Proving the ground-state spin of ions of spin 1/2 and 1 joined by a ligand at 90° as the hopping varies

The cluster has five orbitals and seven electrons, with model parameters in eV:
- ion A: orbital d₁ at ε = −3; U = 6
- ligand L: orbitals x and y at ε = −6; U = 4, J = 1.2
- ion B: orbitals d₁ and d₂ at ε = −7; U = 6, J = 1
Each atom has Σ εᵢnᵢ + U Σ nᵢ↑nᵢ↓, plus Kanamori's (U − 5J/2)nᵢnⱼ − 2J Sᵢ·Sⱼ + J(c†ᵢ↑c†ᵢ↓cⱼ↓cⱼ↑ + h.c.) for each pair of its orbitals. The hopping −t Σσ (c†ᵢσ cⱼσ + h.c.) has t = 1.06 for A(d₁)–L(x), A(d₁)–L(y) and B(d₁)–L(y); t = −1.06 for B(d₁)–L(x).

Let H(λ) be this Hamiltonian with every hopping multiplied by λ. E(S) is the finite model's lowest energy with seven electrons and total spin S. Which spin is lowest at each point of 1.2 ≤ λ ≤ 2.4?

Lower bounds are rounded down, intervals where the spin is proved are rounded inwards, and those that contain a crossing outwards. Percentages come from the printed intervals.

Values on a grid prove nothing in between, but each E is a minimum of functions linear in λ, and so is concave. It therefore lies above the chord through any two lower bounds, between their points, and below the straight line ⟨H(λ)⟩ of any one trial state, whose slope is that state's hopping energy per unit λ. The lower bounds below come from verified Cholesky factorizations (the numbers of multiplets are 40 for S = 1/2 and 10 for S = 3/2; 0.09 s in all), and the lines from the lowest state at each point, rounded upwards.

λ | E(1/2) ≥ | line above E(1/2) | E(3/2) ≥ | line above E(3/2)
1.2 | −27.6328 | −24.9827 − 2.2082λ | −27.6722 | −24.935 − 2.2809λ
1.5 | −28.3251 | −24.732 − 2.3953λ | −28.3871 | −24.679 − 2.472λ
1.8 | −29.0643 | −24.5185 − 2.5254λ | −29.1491 | −24.4695 − 2.5997λ
1.95 | −29.4930 | −21.9639 − 3.861λ | −29.5428 | −24.3798 − 2.6476λ
1.99 | −29.6477 | −21.9348 − 3.8757λ | −29.6489 | −24.3573 − 2.659λ
2.4 | −31.2638 | −21.6632 − 4.0002λ | −30.7593 | −24.1578 − 2.7505λ

The lines above E(3/2) from λ = 1.5 and 1.8 meet at λ ≈ 1.64056, at a height of −28.7345. The rival chord, under E(1/2), is at −28.6714 there and clears both ends too, so S = 3/2 on that whole interval. Between λ = 2.4 and 1.99, the chord under E(3/2) minus the line −21.6632 − 4.0002λ above E(1/2) goes from 0.50438 to −0.025302, which gives S = 1/2 from 2.4 down to 2.010. The points were chosen one at a time, each near the middle of a long stretch that was still open. Using every interval's chords and the lines from its two ends, they decide this much:

point added | proved | share of the range left open
1.2 and 2.4 | S = 3/2 on (1.2, 1.25); S = 1/2 on (2.05, 2.4) | 67%
1.5 | S = 3/2 on (1.2, 1.57); S = 1/2 on (2.04, 2.4) | 39%
1.8 | S = 3/2 on (1.2, 1.87); S = 1/2 on (2.02, 2.4) | 13%
1.95 | S = 3/2 on (1.2, 1.9885); S = 1/2 on (1.9932, 2.4) | 0.39%
1.99 | S = 3/2 on (1.2, 1.99078); S = 1/2 on (1.99125, 2.4) | 0.039%

The quartet and the doublet cross somewhere in 1.99078 ≤ λ ≤ 1.99125. At λ = 1.99 their lines' slopes are −2.659 and −3.8757, so raising λ favours the doublet.